Ground-state phase diagram of the 3-state Potts model on the compressed body-centred tetragonal lattice

The infinite compressed body-centred tetragonal lattice consists of the integer points (x, y, z) with all three coordinates even or all odd, with metric R² = 2x² + 2y² + z². Each site has one of 3 colours s, and H = Σ J δ(sᵢ, sⱼ), counting each pair once, with couplings labelled by symmetry class.

class | R² | example | pairs per site
1 | 4 | (0,0,0) to (0,0,2) | 1
2 | 5 | (0,0,0) to (1,1,1) | 4
4 | 12 | (0,0,0) to (2,0,2) | 4

Bound the ground-state energy per site, E₀, for all real J₁, J₂ and J₄.

With spatial averages P = ⟨δ(sᵢ, sⱼ)⟩, the energy per site is E = J₁P₁ + 4J₂P₂ + 4J₄P₄. An inequality that holds in every state of a small cluster can be averaged over all the cluster's symmetry images. That makes it a linear constraint on these moments in any configuration, periodic or not. Below, a, b, c, … are the values on a cluster's sites, in order, and brackets give the classes of their pairs.

On the triangle a (0,0,0), b (1,1,1), c (2,0,2) [ab, bc in class 2; ac in 4], weights 1, −1, 1 give ⟨Σ N²⟩ = 3 − 4P₂ + 2P₄ ≥ 1, or L₁ = 1 − 2P₂ + P₄ ≥ 0. Here N is the total weight of the sites of one colour, and 3 integers with a given sum have the least Σ N² when as equal as possible.
On the triangle a (0,0,0), b (1,1,1), c (0,0,2) [ac in 1; ab, bc in 2], weights 1, −1, 1 give ⟨Σ N²⟩ = 3 + 2P₁ − 4P₂ ≥ 1, or L₂ = 1 + P₁ − 2P₂ ≥ 0.
On a (0,0,0), b (2,0,0), c (1,−1,1), d (1,1,1), e (0,0,2), with [ab] for δ(a, b), add these lines, whose means follow the arrows:
  −[ae] → −P₁
  [bc] + [bd] + [ce] + [de] → 4P₂
  2[be] → 2P₄
  [cd] − [ab] → 0, in a further class 3, with R² = 8
Over 3⁵ states the least sum is 0, so L₃ = −P₁ + 4P₂ + 2P₄ ≥ 0.
On a (1,1,−1), b (0,0,0), c (2,0,0), d (1,1,1), e (0,0,2), add:
  [ad] + [be] → 2P₁
  [ab] + [ac] + [bd] + [de] → 4P₂
  −[ce] → −P₄
Over 3⁵ states the least sum is 0, so L₄ = 2P₁ + 4P₂ − P₄ ≥ 0.

These, with the obvious P₁ ≥ 0, 1 − P₁ ≥ 0, P₂ ≥ 0, P₄ ≥ 0 and 1 − P₄ ≥ 0, enclose a polytope with 10 vertices. As E is linear, its least value at a vertex bounds E₀ from below.

vertex | k with Lₖ = 0 | P₁ | P₂ | P₄ | E
I | 1, 2 | 1 | 1 | 1 | J₁ + 4J₂ + 4J₄
II | 1 | 1 | 1/2 | 0 | J₁ + 2J₂
III | – | 1 | 0 | 1 | J₁ + 4J₄
IV | 3 | 1 | 0 | 1/2 | J₁ + 2J₄
V | 3, 4 | 0 | 0 | 0 | 0
VI | 3 | 1 | 1/4 | 0 | J₁ + J₂
VII | 4 | 1/2 | 0 | 1 | (J₁ + 8J₄)/2
VIII | 2 | 0 | 1/2 | 1 | 2J₂ + 4J₄
IX | 1, 2 | 0 | 1/2 | 0 | 2J₂
X | 4 | 0 | 1/4 | 1 | J₂ + 4J₄

Periodic structures realize these:
I: colour 1 everywhere.
II: colour 1 where x − y ≡ 0 mod 4; otherwise colour 2 (2-site cell).
III: colour 1 where x ≡ 0 mod 2; otherwise colour 2 (2-site cell).
IV: colour 1 where y ≡ 0 mod 3; colour 2 for 1; otherwise colour 3 (3-site cell).
V: colour 1 where z ≡ 0 mod 3; colour 2 for 2; otherwise colour 3 (3-site cell).
VI: colour 1 at (0,0,0); colour 2 at (1,3,1); otherwise colour 3, with periods (0,0,2), (2,2,0), (2,−2,0) (4-site cell).
VII: colour 1 where x + y + z ≡ 0 mod 4; colour 2 for 2; otherwise colour 3 (4-site cell).
VIII: colour 1 where x + y + z ≡ 0, 1 mod 4; otherwise colour 2 (4-site cell).
IX: colour 1 where z ≡ 0, 1 mod 4; otherwise colour 2 (4-site cell).
X: colour 1 where x + y + z ≡ 0 mod 4; colour 2 for 3; otherwise colour 3 (4-site cell).

As all 10 are realized, the bound is always exact. A realized vertex is a ground state wherever no adjacent vertex (in brackets) is lower, for example:
IV: J₄ ≥ 0 (III), J₁ + 2J₄ ≤ 0 (V), J₂ ≥ 2J₄ (VI).
V: J₁ + 2J₄ ≥ 0 (IV), J₁ + J₂ ≥ 0 (VI), J₁ + 8J₄ ≥ 0 (VII), J₂ ≥ 0 (IX), J₂ + 4J₄ ≥ 0 (X).
VI: J₂ ≥ 0 (II), 2J₄ ≥ J₂ (IV), J₁ + J₂ ≤ 0 (V).
VII: J₁ ≥ 0 (III), J₁ + 8J₄ ≤ 0 (V), 2J₂ ≥ J₁ (X).
VIII: J₁ + 2J₂ ≥ 0 (I), J₄ ≤ 0 (IX), J₂ ≤ 0 (X).
IX: J₁ + 2J₂ + 4J₄ ≥ 0 (I), J₁ ≥ 0 (II), J₂ ≤ 0 (V), J₄ ≥ 0 (VIII).
X: J₂ + 4J₄ ≤ 0 (V), J₁ ≥ 2J₂ (VII), J₂ ≥ 0 (VIII).

The last table starts from the box in which each moment has its own range, and admits the Lₖ by cluster size. It counts the region's vertices and those that a structure realizes. The searches whose results were kept took 0.2 s, with candidate clusters and inequalities already listed.

inequalities | vertices | realized | relative volume
none | 8 | 3 | 1.60
up to 3 sites | 8 | 6 | 1.07
up to 5 sites | 10 | 10 | 1.00